Building the Kantorovich potential of four electrons on 13 sites of a triangular lattice

A finite lattice model has four electrons, at most one per site. Along two unit vectors at 60°, the sites are A (3,0), B (2,1), C (3,1), D (4,1), E (2,2), F (3,2), G (1,3), H (2,3), J (3,3), K (0,4), L (1,4), M (2,4), P (1,5):

    A
   B C D
    E F
   G H J
  K L M
     P

The Coulomb pair energy 36/r is rounded to w = 36, 21, 18, 14, 12, 10, 10, 8 at squared distances r² = 1, 3, 4, 7, 9, 12, 13, 19. The mean occupations are ρ = A 0.2, B 0.2, C 0.4, D 0.2, E 0.4, F 0.4, G 0.4, H 0.4, J 0.4, K 0.2, L 0.4, M 0.2, P 0.2. A plan is a mixture of configurations (lists of occupied sites) with these means, and V is the least mean repulsion of any plan. No quantum state with these occupations has less.

The pair energies are
   B  C  D  E  F  G  H  J  K  L  M  P
A 36 36 21 21 18 14 14 12 10 10 10  8
B    36 18 36 21 21 18 14 14 14 12 10
C       36 36 36 18 21 18 12 14 14 10
D          21 36 14 18 21 10 12 14 10
E             36 36 36 21 18 21 18 14
F                21 36 36 14 18 21 14
G                   36 18 36 36 21 18
H                      36 21 36 36 21
J                         14 21 36 18
K                            36 18 21
L                               36 36
M                                  36

Given any potential u on the sites, call a configuration's repulsion minus its sum of u its net energy. If c is the lowest of the 715 net energies, averaging gives V ≥ c + Σ u_i ρ_i. Start from the Hartree potential Σ_{j≠i} w_ij ρ_j, rounded: u = A 67, B 82, C 86, D 78, E 100, F 98, G 91, H 106, J 83, K 75, L 87, M 91, P 69. The lowest is BFKM, with c = 100 − 82 − 98 − 75 − 91 = −246, so V ≥ −246 + 352.8 = 106.8.

If every lowest configuration has at most k electrons in a set S, but ρ(S) > k, raising u on S by δ gains δ(ρ(S) − k), until a fuller configuration ties. Each step scans many sets for an S with a large gain. It lists the configurations that are lowest, then one that ties with them soonest and its present net energy.
1. S = CEFHJL has ρ = 2.4 but gets 1 from BFKM. CEJL has 4 there, at 131 − 86 − 100 − 83 − 87 = −225, so δ = 21/3 = 7. Now u = (67, 82, 93, 78, 107, 105, 91, 113, 90, 75, 94, 91, 69), c = −253, V ≥ 116.6.
2. S = ACDFGHJP has ρ = 2.6 but gets at most 2 from BFKM, CEJL, EFKM. AFGM has 3 there, at 105 − 67 − 105 − 91 − 91 = −249, so δ = 4. Now u = (71, 82, 97, 82, 107, 109, 95, 117, 94, 75, 94, 91, 73), c = −261, V ≥ 119.
3. S = EGH has ρ = 1.2 but gets 1 from AFGM, BFHP, CEJL, CFGM, CHJK. DEHP has 2 there, at 120 − 82 − 107 − 117 − 73 = −259, so δ = 2. Now u = (71, 82, 97, 82, 109, 109, 97, 119, 94, 75, 94, 91, 73), c = −263, V ≥ 119.4.
4. S = BDGKL has ρ = 1.4 but gets 1 from AFGM, BFHP, CEJL, CFGM, CHJK, DEHP. BDHL has 3 there, at 116 − 82 − 82 − 119 − 94 = −261, so δ = 2/2 = 1. Now u = (71, 83, 97, 83, 109, 109, 98, 119, 94, 76, 95, 91, 73), c = −264, V ≥ 119.8.
5. S = GKLP has ρ = 1.2 but gets 1 from AFGM, BDHL, BFGM, BFHP, CEJL, CFGM, CHJK, DEHP, DEJL. CGHP has 2 there, at 124 − 97 − 98 − 119 − 73 = −263, so δ = 1. Now u = (71, 83, 97, 83, 109, 109, 99, 119, 94, 77, 96, 91, 74), c = −265, V ≥ 120.
6. S = EFGHKL has ρ = 2.2 but gets 2 from AFGM, BDHL, BFGM, BFHP, CEJL, CFGM, CGHP, CHJK, DEHP, DEJL. BFHK has 3 there, at 124 − 83 − 109 − 119 − 77 = −264, so δ = 1. Now u = (71, 83, 97, 83, 110, 110, 100, 120, 94, 78, 97, 91, 74), c = −267, V ≥ 120.2.

The lowest configurations can now be mixed into ρ, and such a plan attains the bound:
probability | configuration | repulsion | sum of u
0.2 | AFGM | 18 + 14 + 10 + 21 + 21 + 21 = 105 | 372
0.2 | BFHK | 21 + 18 + 14 + 36 + 14 + 21 = 124 | 391
0.2 | CEJL | 36 + 18 + 14 + 21 + 21 + 21 = 131 | 398
0.2 | CGHP | 18 + 21 + 10 + 36 + 18 + 21 = 124 | 391
0.2 | DEJL | 21 + 21 + 12 + 21 + 21 + 21 = 117 | 384
Hence V = 0.2·105 + 0.2·124 + 0.2·131 + 0.2·124 + 0.2·117 = 120.2, which is 56.2 below the mean field, Σ_{i<j} w_ij ρ_i ρ_j = 176.4. Relative to that 56.2, the gap was 24% initially, 6.4% after step 1, 1.4% after step 3 and 0.36% after step 5.